Ground state of 27 particles with the Yukawa repulsion exp(−r)/r on a cone

27 identical classical particles lie on the cone z = 4ρ, ρ ≤ 1 (ρ is the distance from the z axis). Each of the 351 pairs adds v = exp(−r)/r, with r the straight-line distance. Enclose the lowest energy E₀ over all configurations.

Bounds are rounded outwards (lower ones down, upper ones up). Gaps come from the printed bounds, and shares of the gap are rounded so that they add up.

The tangent in r² at r = 3.06 gives v ≥ 0.046428 − 0.003322r² (rounded outwards). All points lie in a ball of squared radius 289/64, so Σ_pairs r² ≤ 210681/64, and E₀ ≥ 5.3. A regular 27-gon at ρ = 1 has the distances 0.232, 0.461, 0.684, 0.898, 1.099, 1.286, 1.455, 1.604, 1.732, 1.836, 1.916, 1.97, 1.997. Unrounded, they give v = 3.41, 1.37, 0.738, 0.454, 0.303, 0.215, 0.160, 0.125, 0.102, 0.0868, 0.0768, 0.0708, 0.0680, so E₀ ≤ 194.

The best of 600 numerical descents (point group Cs), with its particles grouped by place on the meridian, and with distances and energies from the unrounded positions:
particles | ρ | z | azimuths φ (°) | nearest r | Σv within
1 | 0 | 0 | – | 0.427 | 0
1 | 0.104 | 0.414 | 262 | 0.427 | 0
1 | 0.208 | 0.834 | 82 | 0.523 | 0
1 | 0.282 | 1.126 | 262 | 0.571 | 0
2 | 0.393 | 1.572 | 18 146 | 0.706 | 0.70
1 | 0.48 | 1.922 | 262 | 0.82 | 0
3 | 0.57 to 0.59 | 2.28 to 2.36 | 82 177 346 | 0.85 to 0.86 | 1.24
1 | 0.689 | 2.757 | 262 | 0.783 | 0
5 | 0.78 to 0.8 | 3.11 to 3.2 | 19 82 144 211 313 | 0.78 to 0.81 | 3.07
11 | 1 | 4 | 0 33 65 98 131 164 196 230 262 294 327 | 0.56 | 17.92
Pairs between rows add 41.24. The total, verified and rounded up, gives E₀ ≤ 64.17.

Let K(x, x′) = Σ_m K_m(s, s′) cos m(φ − φ′), s being the place on the meridian. If each K_m is a positive semidefinite form in a few functions of s, then Σ_ij K, with i = j included, is a sum of squares. Subtracting it and sharing the one-body terms among the pairs gives E₀ ≥ 351 min [v − 2K(x, x′) + W(x) + W(x′)] with W = −K(x, x)/26. With functions adapted to the trial configuration above, a semidefinite program picks K at sampled positions, and the minimum is then bounded rigorously on small cells that cover all positions. Its dual, the relaxed optimum, is a pair distribution that no configuration need have. The table gives its (uncertified) particle count and mean z in zones cut midway between the rows above, omitting zones with under 0.01 and merging neighbours whose means nearly coincide. Gaps are relative to 27a|v′(a)| = 42.7, with a = 0.563 the median nearest distance.
functions for m = 0, 1, … | relaxed optimum | lower bound | gap | seconds
6 3 2 | 3.58 at 0.01, 0.04 at 0.39, 0.76 at 0.92, 0.45 at 1.21, 2.79 at 1.49, 0.11 at 2.03, 3.12 at 2.38, 0.46 at 2.61, 3.02 at 3.22, 12.67 at 3.99 | 46.3 | 42% | 7.3
8 5 3 2 1 | 2.23 at ≈0, 0.26 at 0.6, 1.24 at 0.83, 1.2 at 1.14, 1.07 at 1.56, 1.98 at 1.93, 1.01 at 2.26, 3.86 at 2.78, 2.07 at 3.18, 12.08 at 3.99 | 57.25 | 16% | 9.2
12 8 6 5 3 2 1 | 1.38 at ≈0, 1.68 at 0.62, 1.54 at 1.24, 1.12 at 1.55, 1.23 at 1.91, 2.99 at 2.29, 1.32 at 2.83, 4.45 at 3.13, 11.29 at 4 | 62.42 | 4.1% | 12
13 12 11 9 7 5 4 3 2 1 | 1.21 at ≈0, 1.25 at 0.51, 0.55 at 0.88, 1.5 at 1.18, 1.65 at 1.66, 1.03 at 1.86, 3.68 at 2.4, 0.21 at 2.77, 5.4 at 3.17, 10.52 at 4 | 63.40 | 1.8% | 25
13 12 12 11 10 8 6 5 3 2 1 1 | 1.2 at ≈0, 1.23 at 0.51, 0.65 at 0.89, 1.41 at 1.18, 1.68 at 1.66, 0.96 at 1.85, 3.67 at 2.39, 0.4 at 2.79, 5.33 at 3.18, 10.47 at 4 | 63.42 | 1.8% | 25

A harmonic costs nothing on a thin ring where its own sum vanishes. On the trial's largest row, the unrounded angles give Σ_ij cos m(φ − φ′) = 3×10⁻⁵, 0.0009, 0.003, 0.002, 0.002, 0.002, 0.004, 0.02, 0.02, 0.004, 120.83 for m = 1 to 11. Of the best kernel's gap of 0.75 (with shares from unrounded values), 14% is the trial's Σ_ij K, led by m = 0 (11%). Passing from sampled positions to whole cells loses 67%, and the rest is pairs above the minimum.

The number n of particles with z < 3.625 is 16 in the trial and 16.53 in the best kernel's relaxed optimum. Once n is fixed, pairs with two, one or no particles there can have separate minima. For n = 16 a new kernel gives 120 × 0.17158 + 176 × 0.18558 + 55 × 0.19062 ≥ 63.73. One more kernel is made for n = 0 to 15 together and one for n = 17 to 27 together (74 s in all), and each n takes the best bound from any kernel, the earlier ones included:
n | E, at least
0 to 13 | 65.67
14 | 64.94
15 | 64.21
16 to 17 | 63.73
18 | 63.97
19 to 27 | 64.21
Bounds above 64.17 rule out all but n = 16 to 18 for a ground state. In all, 63.73 ≤ E₀ ≤ 64.17, a gap of 1.0% against the tangent's 138%.